Bounds on the magnetization of the t–J model on the chain at n = 2/3

Spin-½ electrons move on an infinite one-dimensional lattice, and the operators c are projected so that no site is doubly occupied. The bonds are j–(j+1). Each site has two bonds.

  H = Σ_bonds [−t T_ij + J(S_i·S_j − (1/4) n_i n_j)],

with T_ij = Σ_σ (c†_iσ c_jσ + h.c.), n_i = n_i↑ + n_i↓ and S_i the spin at i. Here t = 1 and J = 0.2. There are n = 2/3 electrons per site. Let m be twice the total Sᶻ per site, and e(m) the lowest energy per site at that m. How large can m be in a ground state, with and without a field term −b m?

Bounds are rounded outwards (lower ones down, upper ones up), the lines' intercepts down and trial values Φ up. Percentages come from the printed numbers, and the percentage of saturation is rounded up.

Lower bounds come from Anderson's argument. In a symmetry-averaged state equivalent terms have equal means, so one cell of H − μ Σ n_i − 2bSᶻ has the same mean as any cluster operator h with the same total coefficient for each type of term. That mean is at least the lowest level of h over all particle numbers. The coefficients are optimized on the sites 0 1 2 3 4, and then on 0 1 2 3 4 5 6 7 8, there with T_ij and S_i·S_j allowed on further pairs, in 6 s a point. Upper bounds are from matrix-product states of bond dimension up to 56. The gap between the two is given relative to the energy 0.5807 that the lowest trial state gains over uncorrelated sites, filled at random. These have energy −0.0222.

At m = 1/6, with sites numbered from 1 as listed, the coefficients on five sites, at μ = 0.93 and b = 0.06, round to
  h = −0.34(T_12 + T_45)/2 − 0.66(T_23 + T_34)/2 + 0.06(S_1·S_2 + S_4·S_5)/2 + 0.14(S_2·S_3 + S_3·S_4)/2 − 0.03(n_1 n_2 + n_4 n_5)/2 − 0.02(n_2 n_3 + n_3 n_4)/2 − 0.16(n_1 + n_5)/2 − 0.46(n_2 + n_4)/2 − 0.31 n_3 − 0.02(Sᶻ_1 + Sᶻ_5)/2 − 0.05(Sᶻ_2 + Sᶻ_4)/2 − 0.05 Sᶻ_3.
With 0, 1, 2, … electrons the lowest levels are about 0.00, −0.78, −1.13, −1.258, −1.258, −1.08. The proved minimum gives e ≥ −1.2585 + 0.93 × 2/3 + 0.06 × 1/6 = −0.6285. A separate certificate, not shown, has less rounded coefficients, and its own minimum over all particle numbers gives −0.6284.

At m = 1/2, the coefficients on five sites, at μ = 0.983 and b = 0.117, round to
  h = −0.323(T_12 + T_45)/2 − 0.677(T_23 + T_34)/2 − 0.017(S_1·S_2 + S_4·S_5)/2 + 0.217(S_2·S_3 + S_3·S_4)/2 + 0.003(n_1 n_2 + n_4 n_5)/2 − 0.053(n_2 n_3 + n_3 n_4)/2 − 0.188(n_1 + n_5)/2 − 0.487(n_2 + n_4)/2 − 0.308 n_3 + 0.002(Sᶻ_1 + Sᶻ_5)/2 − 0.131(Sᶻ_2 + Sᶻ_4)/2 − 0.105 Sᶻ_3.
The levels are about 0.00, −0.82, −1.19, −1.311, −1.311, −1.17. The proved minimum gives e ≥ −1.3113 + 0.983 × 2/3 + 0.117 × 0.5 ≥ −0.5975. A separate certificate with less rounded coefficients gives −0.5974.

The table's other lower bounds, including all those on 9 sites, come from separate certificates that are not shown. Unless stated otherwise, what follows uses the better lower bound in each row. Full polarization is m = 2/3. Each certificate holds at every m, as a line of slope b below e(m).
m | lower bound, 5 sites | lower bound, 9 sites | upper bound | gap | the better bound's line
0 | −0.6323 | −0.6158 | −0.6029 | 2.2% | −0.6158
1/6 | −0.6284 | −0.6108 | −0.5984 | 2.1% | −0.6192 + 0.05m
2/9 | −0.6247 | −0.6077 | −0.5951 | 2.2% | −0.6226 + 0.067m
1/3 | −0.6146 | −0.5985 | −0.5865 | 2.1% | −0.6282 + 0.089m
4/9 | −0.6036 | −0.5879 | −0.5759 | 2.1% | −0.6355 + 0.107m
1/2 | −0.5974 | −0.5817 | −0.5701 | 2.0% | −0.6382 + 0.113m
2/3 | −0.5774 | −0.5627 | −0.5513 | 2.0% | –
At full polarization any large enough b will do, so no line is listed.

Without a field, no line may lie above a trial energy at the ground state's m. Here the state with m = 0 reaches −0.6029, so m ≤ (−0.6029 + 0.6282)/0.089 ≤ 0.29. That is 44% of saturation at most. By convexity and spin reversal e(0) is the minimum, so full polarization costs at least −0.5627 + 0.6029 = 0.0402 and at most −0.5513 + 0.6158 = 0.0645 per site. To beat the state with m = 2/9, saturation needs b ≥ (−0.5627 + 0.5951)/(4/9) ≥ 0.072.

In a field, m minimizes e − bm. A line a + sm and a trial value Φ of e − bm then require a + (s − b)m ≤ Φ.
  At b = 0.02 the state with m = 0 reaches −0.6029, so m ≤ (−0.6029 + 0.6282)/(0.089 − 0.02) ≤ 0.37.
  At b = 0.04 the state with m = 1/6 reaches −0.6050, so m ≤ (−0.6050 + 0.6382)/(0.113 − 0.04) ≤ 0.46.
  At b = 0.06 the state with m = 2/9 reaches −0.6084, so m ≤ (−0.6084 + 0.6382)/(0.113 − 0.06) ≤ 0.57.
  At b = 0.1 the state with m = 4/9 reaches −0.6203, so m ≥ (−0.6203 + 0.6158)/(0 − 0.1) ≥ 0.04.

Convexity also brackets the field that holds a given m between chords (lower limits under 0.01 are left out):
  m = 1/6: b ≤ (−0.5513 + 0.6108)/0.5 ≤ 0.12
  m = 2/9: b ≤ (−0.5513 + 0.6077)/(4/9) ≤ 0.13
  m = 1/3: b ≥ (−0.5985 + 0.6029)/(1/3) ≥ 0.01 and b ≤ (−0.5513 + 0.5985)/(1/3) ≤ 0.15
  m = 4/9: b ≥ (−0.5879 + 0.5984)/(5/18) ≥ 0.03 and b ≤ (−0.5513 + 0.5879)/(2/9) ≤ 0.17
  m = 1/2: b ≥ (−0.5817 + 0.5984)/(1/3) ≥ 0.05 and b ≤ (−0.5513 + 0.5817)/(1/6) ≤ 0.19